Density-matrix bounds for BeBr as its bond stretches, (9e, 8o)

The bond length is set to r = 1.7, 1.99, 2.4, 2.9, 3.4, 4 and 5 Å. At each point H is the Coulomb Hamiltonian of 9 electrons in the 8 natural orbitals of a ²A₁ CASSCF/def2-SVP solution, with 15 inner orbitals (8 a₁, 1 a₂, 3 b₁, 3 b₂) kept full. This finite model is defined by its integrals in double precision, and its lower bounds say nothing about the continuum.

Orbitals at 1.99 Å (C2v labels; main atomic weights; outer means beyond the valence shells):
1 (a₁): σ on Br; Br 4s 73%, non-valence 15%
2 (b₁), 3 (b₂): Br 4pπ
4 (a₁): σ on Br; Br 4p 81%
5 (a₁): σ on Be; Be 2s 71%, Be 2p 24%
6 (a₁): outer Br dσ
7 (b₁), 8 (b₂): outer Br dπ

E(r) is H's lowest doublet eigenvalue, in millihartree (mEh) from −2586.746 hartree. The correlation energy will mean its depth below Φ, the high-spin determinant of these orbitals with most weight in that state. How do the lower bounds hold up along this path, and what do they prove about its shape?

Energy bounds are rounded outwards (lower ones down, upper ones up). The gaps and percentages that follow come from the printed numbers.

⟨H⟩ is linear in the one- and two-electron density matrices (the moments), so its minimum under conditions that every state obeys is a lower bound, here certified in interval arithmetic. The minimizing moments are called the optimum. With annihilators a, occupations n = a†a and their total N, ⟨B†B⟩ ≥ 0 for any linear combination B of monomials aa (D), a†a† (Q) or a†a (G). For aaa (T1) or a†aa (T2), the three-electron terms cancel in ⟨B†B + BB†⟩ ≥ 0. With S_z = S = 1/2, the sum rules are ⟨X(N↑ − 5)⟩ = ⟨X(N↓ − 4)⟩ = ⟨XS₊⟩ = 0 for X = 1 or a†a.

Full CI gives the trial state Ψ (²A₁), which is numerically exact, so the gaps below are the lower bounds' own slack.
r | natural occupations | weight of Φ | correlation energy | E ≤
1.7 Å | 2.00 1.99 1.99 1.97 1.00 0.02 0.02 0.02 | 0.97 | 47.8 | −9.555
1.99 Å | 2.00 1.99 1.99 1.97 1.00 0.02 0.02 0.02 | 0.97 | 46.7 | −46.254
2.4 Å | 2.00 1.99 1.99 1.97 1.00 0.02 0.01 0.01 | 0.97 | 45.9 | −20.035
2.9 Å | 2.00 1.99 1.99 1.95 1.00 0.04 0.01 0.01 | 0.96 | 47.9 | 32.739
3.4 Å | 1.99 1.99 1.99 1.88 1.01 0.13 0.01 0.01 | 0.89 | 58.0 | 64.360
4 Å | 1.99 1.99 1.99 1.89 1.01 0.11 0.01 0.01 | 0.93 | 44.3 | 69.635
5 Å | 1.99 1.99 1.99 1.90 1.01 0.10 0.01 0.01 | 0.93 | 43.8 | 69.973

Lower bounds, with each gap as a share of the correlation energy:
r | DQ | DQG | DQG+T1 | DQG+T1+T2
1.7 Å | −215 (430%) | −14.59 (11%) | −11.138 (3.3%) | −9.632 (0.16%)
1.99 Å | −248 (432%) | −51.21 (11%) | −47.797 (3.3%) | −46.319 (0.14%)
2.4 Å | −214.2 (423%) | −25.33 (12%) | −21.726 (3.7%) | −20.097 (0.14%)
2.9 Å | −145.5 (372%) | 25.69 (15%) | 30.23 (5.2%) | 32.653 (0.18%)
3.4 Å | −134.3 (343%) | 54.33 (17%) | 60.31 (7.0%) | 64.236 (0.21%)
4 Å | −162 (523%) | 59.94 (22%) | 65.90 (8.4%) | 69.567 (0.15%)
5 Å | −190 (594%) | 60.59 (21%) | 66.26 (8.5%) | 69.925 (0.11%)
mean seconds | 0.3 | 0.5 | 1.0 | 8.4

Next is the DQG optimum, uncertified. An eigenvalue is the least value of a condition's mean square over B with coefficients of norm 1 (– if above −10⁻⁵). At 3.4 Å, 4 Å and 5 Å another doublet is so close that the optimum may resemble a mixture of states.
r | DQG gap | largest difference from Ψ's occupations | T1 eigenvalue | T2 eigenvalue | gap closed by T1
1.7 Å | 5.035 | 0.0043 | −0.0047 | −0.0070 | 69%
1.99 Å | 4.956 | 0.0044 | −0.0049 | −0.0071 | 69%
2.4 Å | 5.295 | 0.0046 | −0.0048 | −0.0066 | 68%
2.9 Å | 7.049 | 0.0087 | −0.0049 | −0.0058 | 64%
3.4 Å | 10.03 | 0.11 | −0.0076 | −0.0072 | 60%
4 Å | 9.695 | 0.39 | −0.0064 | −0.0063 | 61%
5 Å | 9.383 | 0.44 | −0.0063 | −0.0060 | 60%

At 1.99 Å, Ψ has the leading weights |22221000⟩ 0.973, |21211110⟩ 0.0050, |22111101⟩ 0.0050 (digits are occupations of that point's natural orbitals, in order). The DQG optimum violates T2, for example on orbitals 2 [Br 4pπ], 4 [σ on Br], 6 [outer Br dσ] and 7 [outer Br dπ]. Take B₁ = a†₇↑a₇↓a₄↓ and B₂ = a†₆↑a₇↓a₂↓ (braces are anticommutators).
rounded mean of | Ψ | DQG
{B₁†, B₁} = n₄↓(1−n₇↑)n₇↓ + (1−n₄↓)n₇↑(1−n₇↓) = n₇↑ − n₄↓n₇↑ + n₄↓n₇↓ − n₇↑n₇↓ | 0.0038 | 0.0023
{B₂†, B₂} = n₂↓(1−n₆↑)n₇↓ + (1−n₂↓)n₆↑(1−n₇↓) | 0.0026 | −0.0005
{B₁†, B₂} = −[n₇↓ + (1−n₇↓)]a†₄↓a†₆↑a₇↑a₂↓ = −a†₄↓a†₆↑a₇↑a₂↓ | 0.0021 | 0.0032
The last column's −0.0005 for B₂ is already impossible, and the cross term makes it worse. For B = B₁ − B₂, ⟨B†B + BB†⟩ = 0.0023 − 0.0005 − 2×0.0032 = −0.0046, against 0.0022 in Ψ. Alone, this 2×2 block gives E ≥ −51.05, closing 3.2% of the gap.

That optimum also violates T1, for example on orbitals 2 [Br 4pπ], 4 [σ on Br], 6 [outer Br dσ] and 7 [outer Br dπ]. Take B₁ = a₇↑a₆↓a₂↓ and B₂ = a₆↓a₆↑a₄↓.
rounded mean of | Ψ | DQG
{B₁†, B₁} = n₂↓n₆↓n₇↑ + (1−n₂↓)(1−n₆↓)(1−n₇↑) = 1 − n₂↓ − n₆↓ − n₇↑ + n₂↓n₆↓ + n₂↓n₇↑ + n₆↓n₇↑ | 0.0037 | 0.0035
{B₂†, B₂} = n₄↓n₆↑n₆↓ + (1−n₄↓)(1−n₆↑)(1−n₆↓) | 0.0051 | 0.0000
{B₁†, B₂} = −[n₆↓ + (1−n₆↓)]a†₂↓a†₇↑a₆↑a₄↓ = −a†₂↓a†₇↑a₆↑a₄↓ | 0.0021 | 0.0032
In the last column B₂ has a mean square of about zero, which by Cauchy–Schwarz leaves no room for such a cross term. For B = B₁ − B₂, ⟨B†B + BB†⟩ = 0.0035 + 0.0000 − 2×0.0032 = −0.0029, against 0.0046 in Ψ. Alone, this 2×2 block gives E ≥ −51.13, closing 1.6% of the gap.

At 3.4 Å, where the DQG gap is largest in mEh, Ψ has the leading weights |22221000⟩ 0.891, |22211100⟩ 0.065, |22201200⟩ 0.027. The DQG optimum violates T2, for example on orbitals 2 [Br 4pπ], 4 [σ], 5 [σ*] and 7 [outer Br dπ]. Take B₁ = a†₄↓a₇↑a₂↑ and B₂ = a†₅↓a₇↑a₂↑.
rounded mean of | Ψ | DQG
{B₁†, B₁} = n₂↑(1−n₄↓)n₇↑ + (1−n₂↑)n₄↓(1−n₇↑) = n₄↓ − n₂↑n₄↓ + n₂↑n₇↑ − n₄↓n₇↑ | 0.0005 | 0.0015
{B₂†, B₂} = n₂↑(1−n₅↓)n₇↑ + (1−n₂↑)n₅↓(1−n₇↑) | 0.0008 | 0.0009
{B₁†, B₂} = −[n₂↑n₇↑ − (1−n₂↑)(1−n₇↑)]a†₅↓a₄↓ = (1 − n₂↑ − n₇↑)a†₅↓a₄↓ | 0.0000 | 0.0041
In the last column the cross term's size exceeds the Cauchy–Schwarz limit √(0.0015×0.0009) = 0.0012. For B = B₁ − B₂, ⟨B†B + BB†⟩ = 0.0015 + 0.0009 − 2×0.0041 = −0.0058, against 0.0013 in Ψ. Alone, this 2×2 block gives E ≥ 54.40, closing 0.7% of the gap.

That optimum also violates T1, for example on orbitals 4 [σ], 5 [σ*] and 6 [Be 2pσ]. Take B₁ = a₆↓a₆↑a₅↓, B₂ = a₆↓a₅↓a₄↑ and B₃ = a₆↓a₅↓a₅↑.
rounded mean of | Ψ | DQG
{B₁†, B₁} = n₅↓n₆↑n₆↓ + (1−n₅↓)(1−n₆↑)(1−n₆↓) = 1 − n₅↓ − n₆↑ − n₆↓ + n₅↓n₆↑ + n₅↓n₆↓ + n₆↑n₆↓ | 0.8980 | 0.7763
{B₂†, B₂} = n₄↑n₅↓n₆↓ + (1−n₄↑)(1−n₅↓)(1−n₆↓) | 0.0114 | 0.0099
{B₃†, B₃} = n₅↑n₅↓n₆↓ + (1−n₅↑)(1−n₅↓)(1−n₆↓) | 0.0008 | −0.0005
{B₁†, B₂} = −[n₅↓n₆↓ − (1−n₅↓)(1−n₆↓)]a†₆↑a₄↑ = (1 − n₅↓ − n₆↓)a†₆↑a₄↑ | 0.0983 | 0.0934
{B₁†, B₃} = −[n₅↓n₆↓ − (1−n₅↓)(1−n₆↓)]a†₆↑a₅↑ = (1 − n₅↓ − n₆↓)a†₆↑a₅↑ | 0.0063 | −0.0204
{B₂†, B₃} = [n₅↓n₆↓ − (1−n₅↓)(1−n₆↓)]a†₄↑a₅↑ = −(1 − n₅↓ − n₆↓)a†₄↑a₅↑ | 0.0011 | 0.0015
The last column's −0.0005 for B₃ is already impossible, and the cross terms make it worse. For B = B₁ − 5B₂ + 5B₃, ⟨B†B + BB†⟩ = 0.7763 + 25×0.0099 − 25×0.0005 − 10×0.0934 − 10×0.0204 − 50×0.0015 = −0.2017, against 0.2280 in Ψ. Alone, this 3×3 block gives E ≥ 54.38, closing 0.5% of the gap.

At 5 Å, Ψ has the leading weights |22221000⟩ 0.933, |22201200⟩ 0.051, |11222010⟩ 0.0039. The DQG optimum violates T1, for example on orbitals 2 [Br 4pπ], 5 [Br 4pσ] and 7 [outer Br dπ]. For B = a₇↓a₅↑a₂↓, {B†, B} = n₂↓n₅↑n₇↓ + (1−n₂↓)(1−n₅↑)(1−n₇↓) = 1 − n₂↓ − n₅↑ − n₇↓ + n₂↓n₅↑ + n₂↓n₇↓ + n₅↑n₇↓ has the rounded mean 0.000 in Ψ, but −0.002 in that optimum. Alone, this inequality, the better of two tried, gives E ≥ 60.66, closing 0.7% of the gap.

One point's lower bound and another's upper bound enclose E(5 Å) − E(1.99 Å), which the trial energies put at 116.227.
conditions | at least | at most | width over that
DQG | 60.59 − (−46.254) = 106.844 | 69.973 − (−51.21) = 121.183 | 12%
DQG+T1 | 66.26 − (−46.254) = 112.514 | 69.973 − (−47.797) = 117.77 | 4.5%
DQG+T1+T2 | 69.925 − (−46.254) = 116.179 | 69.973 − (−46.319) = 116.292 | 0.097%
DQG proves that 1.99 Å is the lowest of these points in this orbital space, whereas DQ cannot rule out 1.7 Å, 2.4 Å, 2.9 Å, 3.4 Å, 4 Å or 5 Å.